The second G level of four bosons on a centre of charge 10, by projecting the repulsion

Four identical spinless bosons of unit mass and charge −1 move around a fixed charge Z = 10. In the continuum and in atomic units, H = Σᵢ(pᵢ²/2 − 10/rᵢ) + Σᵢ<ⱼ 1/rᵢⱼ. The sector G has L = 4 and even parity, with multiplets at E₁ ≤ E₂ ≤ …. Enclose E₂.

Bounds and ranges are rounded outwards (lower ends down, upper ends up), with levels without repulsion and the blocks' levels rounded down. The shares kept and each step's gap come from the printed numbers.

Without repulsion the orbitals lie at −50/n², and G begins with 1s³5g at −152; 1s³6g at −151.389; 1s³7g at −151.021. So E₂ ≥ −151.389. As Z → ∞ the second level becomes 1s³6g. The hydrogenic Slater integrals of 1s³6g, in units of Z, are F⁰ = 5/8 for 1s²; F⁰ = 0.02778, G⁴ = 1.071×10⁻⁷ for 1s6g.

For a projector P on pair functions, Cauchy–Schwarz gives 1/r₁₂ ≥ P(P r₁₂ P)⁻¹P (Bazley). With a single function this replaces ⟨1/r₁₂⟩ by 1/⟨r₁₂⟩. At Z = 10 the six pairs of 1s³6g G are:
pair | number | ⟨1/r₁₂⟩ | ⟨r₁₂⟩ | share kept
1s² S | 3 | F⁰ = 6.250 | 0.2188 | 73%
1s6g G | 3 | F⁰ + G⁴/9 = 0.2778 | 4.403 | 82%
Summed over pairs, that keeps 14.4 of a repulsion of 19.6.

Let P cover all pairs from 1s, 5g–6g, so that a boson outside this set feels no repulsion. Lower all omitted orbitals of each l to the first of them, written for instance ≥7g (Fox). This comparison Hamiltonian splits into blocks. The inner block, with all four in the set, has 63 states, starting at −137.267 and −136.837. The others have infinitely degenerate levels. Here are the lowest few, one for each symmetry of the core, which is named by its largest component:
1s³ S + ≥7g: −136.286 − 50/49 ≥ −137.307
1s² S + ≥2p, ≥4f: −95.429 − 50/4 − 50/16 ≥ −111.054
The first undercuts −136.837, so E₂ ≥ −137.307.

Next we add hydrogenic shells or compact orbitals r^(l+j) exp(−20r), j = 0, 1, …, whose one-boson levels are also replaced by lower bounds. Compact (1,1) means one s and one p in all. At each step E₂ lies above the lesser of the two block columns, and below full CI in the same orbitals, all verified in interval arithmetic. Gaps are relative to 18.658, the best CI energy's rise above −151.389, and times leave out the integrals and the other moves.
step | added | states | inner block's second level | lowest other block | CI | gap | seconds | other moves tried, and their gaps
1 | 1s, 5g–6g | 63 | −136.837 | S + ≥7g at −137.307 | −131.626 | 30% | 0.5 | –
2 | compact (1,1) | 112 | −134.118 | S + ≥7g at −134.588 | −131.931 | 14% | 0.1 | 7g–8g: 27%
3 | compact (2,2,1) | 448 | −133.269 | S + ≥7g at −133.739 | −132.274 | 7.9% | 0.5 | 7g–8g: 11%
4 | 7g–8g | 2132 | −133.399 | S + ≥9g at −133.336 | −132.578 | 4.4% | 1 | compact (3,3,2,1): 5.9%
5 | compact (3,3,2,1) | 6072 | −133.142 | S + ≥9g at −133.078 | −132.693 | 2.4% | 2.6 | 9g: 4.4%
6 | compact (5,4,3,2) | 16008 | −133.038 | S + ≥9g at −132.975 | −132.727 | 1.7% | 6.3 | 9g: 2.4%
7 | compact (7,6,5,4,3) | 125445 | −132.943 | S + ≥9g at −132.880 | −132.731 | 1.1% | 42 | 9g: 1.7%
Step 4 moves the limiting block's ≥7g to ≥9g, worth 50(1/49 − 1/81) = 0.403, and the bound, now set by the inner block, gains 0.340. Thus −132.943 ≤ E₂ ≤ −132.731, from step 7.

These diagnostics are uncertified, and use unrounded values. The last CI state's repulsion of 17.7 comes mainly from the pair symmetries below. The fourth column is the share that the projection misses in each step's own CI state. The last is how far the second inner level, whichever state that then is, falls if this symmetry's repulsion is dropped.
symmetry | pairs | repulsion | missed at steps 1–7 | fall
S | 3.00 | 17.1 | 27%, 6.6%, 3.1%, 3.1%, 2.2%, 1.8%, 1.2% | 17.7
G | 3.00 | 0.580 | 15%, 15%, 15%, 0.22%, 0.23%, 0.23%, 0.22% | 0.707
In all 0.21 is missed, 99% of it in S pairs, against a last gap of 0.212. Traces aside, the CI state (in brackets, the inner block's) has 2.999 (2.999) s and 1.000 (1.000) g bosons, and in unscreened orbitals it includes 55% (54%) 1s³7g, 29% (31%) 1s³6g, 13% (13%) 1s³5g and 0.63% (0.73%) 1s³8g.

The G continuum starts at the lowest S level of three bosons, which a separate calculation puts in [−132.06, −132.05]. So E₂ is bound by 0.67 to 0.90. Step 7's other eigenvalues put E₁ in [−133.243, −133.030]. With the inner block's next level in place of its second, the best step gives only E₃ ≥ −132.880, which proves no gap above E₂.

Beyond first order, Δ = E₂ + (109/72)Z² − 1.95833Z lies in [−1.138, −0.925]. Projection and CI at other charges give:
Z = 6 (1s, 5g–11g + 14 compact): E₂ in [−43.833, −43.670], Δ in [−1.083, −0.919]
Z = 18 (1s, 5g–7g + 25 compact): E₂ in [−456.614, −456.159], Δ in [−1.364, −0.908]